Testing six moments of three qubits

X, Y, Z are Pauli matrices. Does any state have these means?
  (a) ⟨Z₂⟩ = 0.9, ⟨X₁X₂⟩ = 0.5, ⟨X₁Z₃⟩ = −0.3, ⟨X₂Z₃⟩ = −0.1, ⟨Z₁X₂⟩ = −0.1, ⟨Y₁Y₂Z₃⟩ = 0.5
  (b) ⟨Z₂⟩ = 0.6, ⟨X₁X₂⟩ = 0.4, ⟨X₁Z₃⟩ = 0.5, ⟨X₂Z₃⟩ = 0.1, ⟨Z₁X₂⟩ = 0.8, ⟨Y₁Y₂Z₃⟩ = 0.8
  (c) ⟨Z₂⟩ = 0, ⟨X₁X₂⟩ = −0.4, ⟨X₁Z₃⟩ = −0.4, ⟨X₂Z₃⟩ = 0.8, ⟨Z₁X₂⟩ = 0.8, ⟨Y₁Y₂Z₃⟩ = 0.4
  (d) ⟨Z₂⟩ = 0.5, ⟨X₁X₂⟩ = 0.8, ⟨X₁Z₃⟩ = −0.5, ⟨X₂Z₃⟩ = −0.4, ⟨Z₁X₂⟩ = −0.6, ⟨Y₁Y₂Z₃⟩ = 0.1

(a) For A = x₁ + x₂·X₁X₂ + x₃·Z₁X₂ + x₄·iZ₁Y₂ + x₅·X₁Z₃ with real x, every state has ⟨A†A⟩ = xᵀMx ≥ 0. Here Mᵢⱼ is the real part of ⟨Oᵢ†Oⱼ⟩, for the operators O in A:
  M₁₁ = 1; M₁₂ = ⟨X₁X₂⟩; M₁₃ = ⟨Z₁X₂⟩; M₁₄ = 0; M₁₅ = ⟨X₁Z₃⟩
  M₂₂ = 1; M₂₃ = 0; M₂₄ = 0; M₂₅ = ⟨X₂Z₃⟩
  M₃₃ = 1; M₃₄ = −⟨Z₂⟩; M₃₅ = 0
  M₄₄ = 1; M₄₅ = ⟨Y₁Y₂Z₃⟩
  M₅₅ = 1
With the given numbers, M = [[1, 0.5, −0.1, 0, −0.3], [0.5, 1, 0, 0, −0.1], [−0.1, 0, 1, −0.9, 0], [0, 0, −0.9, 1, 0.5], [−0.3, −0.1, 0, 0.5, 1]]. No principal 2 × 2 minor is negative. Completing squares,
  10xᵀMx = (1/10)(5x₁ + 10x₂ − x₅)² + (1/10)(−x₁ + 10x₃ − 9x₄)² + (1/190)(−9x₁ + 19x₄ + 50x₅)² + (5/2014)(53x₁ − x₅)² − (864/265)x₅².

The squared forms are independent, so a negative coefficient makes xᵀMx negative for some x, and no state has these means. For example, A = 2Z₁X₂ + 2iZ₁Y₂ − X₁Z₃ demands 9 − 8⟨Z₂⟩ − 4⟨Y₁Y₂Z₃⟩ ≥ 0, but 9 − 8·0.9 − 4·0.5 = −0.2.

(b) With the given numbers, M = [[1, 0.4, 0.8, 0, 0.5], [0.4, 1, 0, 0, 0.1], [0.8, 0, 1, −0.6, 0], [0, 0, −0.6, 1, 0.8], [0.5, 0.1, 0, 0.8, 1]]. Completing squares,
  10xᵀMx = (2/5)(4x₁ + 5x₃ − 3x₄)² + (2/5)(3x₁ + 4x₄ + 5x₅)² + (1/10)(4x₁ + 10x₂ + x₅)² − (1/10)(14x₁ + x₅)² + 18x₁².

No state has these means: A = 2 − X₁X₂ − 2Z₁X₂ − iZ₁Y₂ demands 10 − 4⟨X₁X₂⟩ − 8⟨Z₁X₂⟩ − 4⟨Z₂⟩ ≥ 0, but 10 − 4·0.4 − 8·0.8 − 4·0.6 = −0.4.

(c) With the given numbers, M = [[1, −0.4, 0.8, 0, −0.4], [−0.4, 1, 0, 0, 0.8], [0.8, 0, 1, 0, 0], [0, 0, 0, 1, 0.4], [−0.4, 0.8, 0, 0.4, 1]]. Completing squares,
  5xᵀMx = (1/5)(4x₁ + 5x₃)² + (1/5)(5x₄ + 2x₅)² + (1/5)(−2x₁ + 5x₂ + 4x₅)² + (1/25)(5x₁ − 2x₅)² + (21/25)x₅².

No square has a negative coefficient, which proves nothing by itself. But the means are those of 2|↑↑↑⟩ + |↑↑↓⟩ + 2|↑↓↑⟩ − |↓↓↑⟩ (with Z = 1 on ↑), of squared norm 10.

(d) With the given numbers, M = [[1, 0.8, −0.6, 0, −0.5], [0.8, 1, 0, 0, −0.4], [−0.6, 0, 1, −0.5, 0], [0, 0, −0.5, 1, 0.1], [−0.5, −0.4, 0, 0.1, 1]]. Completing squares,
  10xᵀMx = (2/5)(4x₁ + 5x₂ − 2x₅)² + (1/10)(6x₁ − 10x₃ − 3x₅)² + (1/10)(−5x₃ + 10x₄ + x₅)² + (1/740)(−25x₃ + 74x₅)² − (495/148)x₃².

No state has these means: A = 2 − 2X₁X₂ + 2Z₁X₂ + iZ₁Y₂ demands 13 − 8⟨X₁X₂⟩ + 8⟨Z₁X₂⟩ − 4⟨Z₂⟩ ≥ 0, but 13 − 8·0.8 + 8·(−0.6) − 4·0.5 = −0.2.